Densest packings on the fcc lattice that avoid given separations

The infinite fcc lattice consists of the integer points (x, y, z) with x + y + z even, with metric R² = x² + y² + z². Each site has an occupation n = 0 or 1. Pairs fall into symmetry classes, and no two particles may form a pair of an excluded class.

class | R² | example | pairs per site
1 | 2 | (0,0,0) to (1,1,0) | 6
2 | 4 | (0,0,0) to (2,0,0) | 3
3 | 6 | (0,0,0) to (2,1,1) | 12
5 | 10 | (0,0,0) to (3,1,0) | 12
7 | 14 | (0,0,0) to (3,2,1) | 24
8 | 16 | (0,0,0) to (4,0,0) | 3

Bound the greatest density θ of this hard-core gas, over all configurations, when the excluded classes are {1, 3, 5}, {1, 2, 3, 5}, {1, 2, 3, 5, 7} or {1, 2, 3, 5, 7, 8}.

An inequality that holds in every state of a small cluster can be averaged over all the cluster's symmetry images. That makes it a linear constraint on θ = ⟨n⟩ in any configuration, periodic or not. Below, a, b, c, … are the values on a cluster's sites, in order, and brackets give the classes of their pairs.

Excluding {1, 3, 5}.
On the pair a (0,0,0), b (1,1,0) [excluded], ⟨(1−a)(1−b)⟩ = 1 − 2θ ≥ 0. Hence θ ≤ 1/2.
On the equilateral triangle a (0,0,0), b (1,1,0), c (1,0,1) [all pairs excluded], only one particle fits, so 1 − 3θ ≥ 0. Hence θ ≤ 1/3.
On the regular tetrahedron a (0,0,0), b (1,1,0), c (1,0,1), d (0,1,1) [all pairs excluded], only one particle fits, so 1 − 4θ ≥ 0. Hence θ ≤ 1/4.
With particles only at (0,0,0), with periods (2,0,0), (0,2,0), (0,0,2) (4-site cell, L1₂ order), θ = 1/4 is attained.

Excluding {1, 2, 3, 5}.
On a (1,0,−1), b (1,−1,0), c (0,0,0), d (2,0,0), e (1,1,0), f (0,−1,1), g (1,0,1), k (0,1,1) [all pairs excluded], only one particle fits, so 1 − 8θ ≥ 0. Hence θ ≤ 1/8.
With particles only at (0,0,0), with periods (2,2,0), (2,0,2), (0,2,2) (8-site cell, space group Fm-3m), θ = 1/8 is attained.

Excluding {1, 2, 3, 5, 7}. The bound θ ≤ 1/8 still holds.
With the same packing, θ = 1/8 is attained.

Excluding {1, 2, 3, 5, 7, 8}.
On a (0,−1,−1), b (−1,0,−1), c (1,0,−1), d (0,1,−1), e (−1,−1,0), f (1,−1,0), g (−2,0,0), k (0,0,0), l (2,0,0), m (−1,1,0), o (1,1,0), p (0,2,0), r (0,−1,1), s (−1,0,1), t (1,0,1), u (0,1,1), add these lines, whose means follow the arrows:
  3p − (a + b + c + d + e + f + g + k + l + m + o + r + s + t + u) → −12θ
  au + bt + cs + dr + eo + fm − 3(gp + lp) → 0, in a further class 4, with R² = 8
Over 25 allowed states the least sum is −1, so 1 − 12θ ≥ 0. Hence θ ≤ 1/12.
With particles only at (0,0,0), with periods (2,0,2), (0,2,2), (2,2,−2) (12-site cell, space group P-3m1), θ = 1/12 is attained.

excluded classes | sites in the largest cluster that the bound uses | upper bound | packing's density | gap relative to that density
{1, 3, 5} | 4 | 1/4 | 1/4 | 0
{1, 2, 3, 5} | 8 | 1/8 | 1/8 | 0
{1, 2, 3, 5, 7} | 8 | 1/8 | 1/8 | 0
{1, 2, 3, 5, 7, 8} | 16 | 1/12 | 1/12 | 0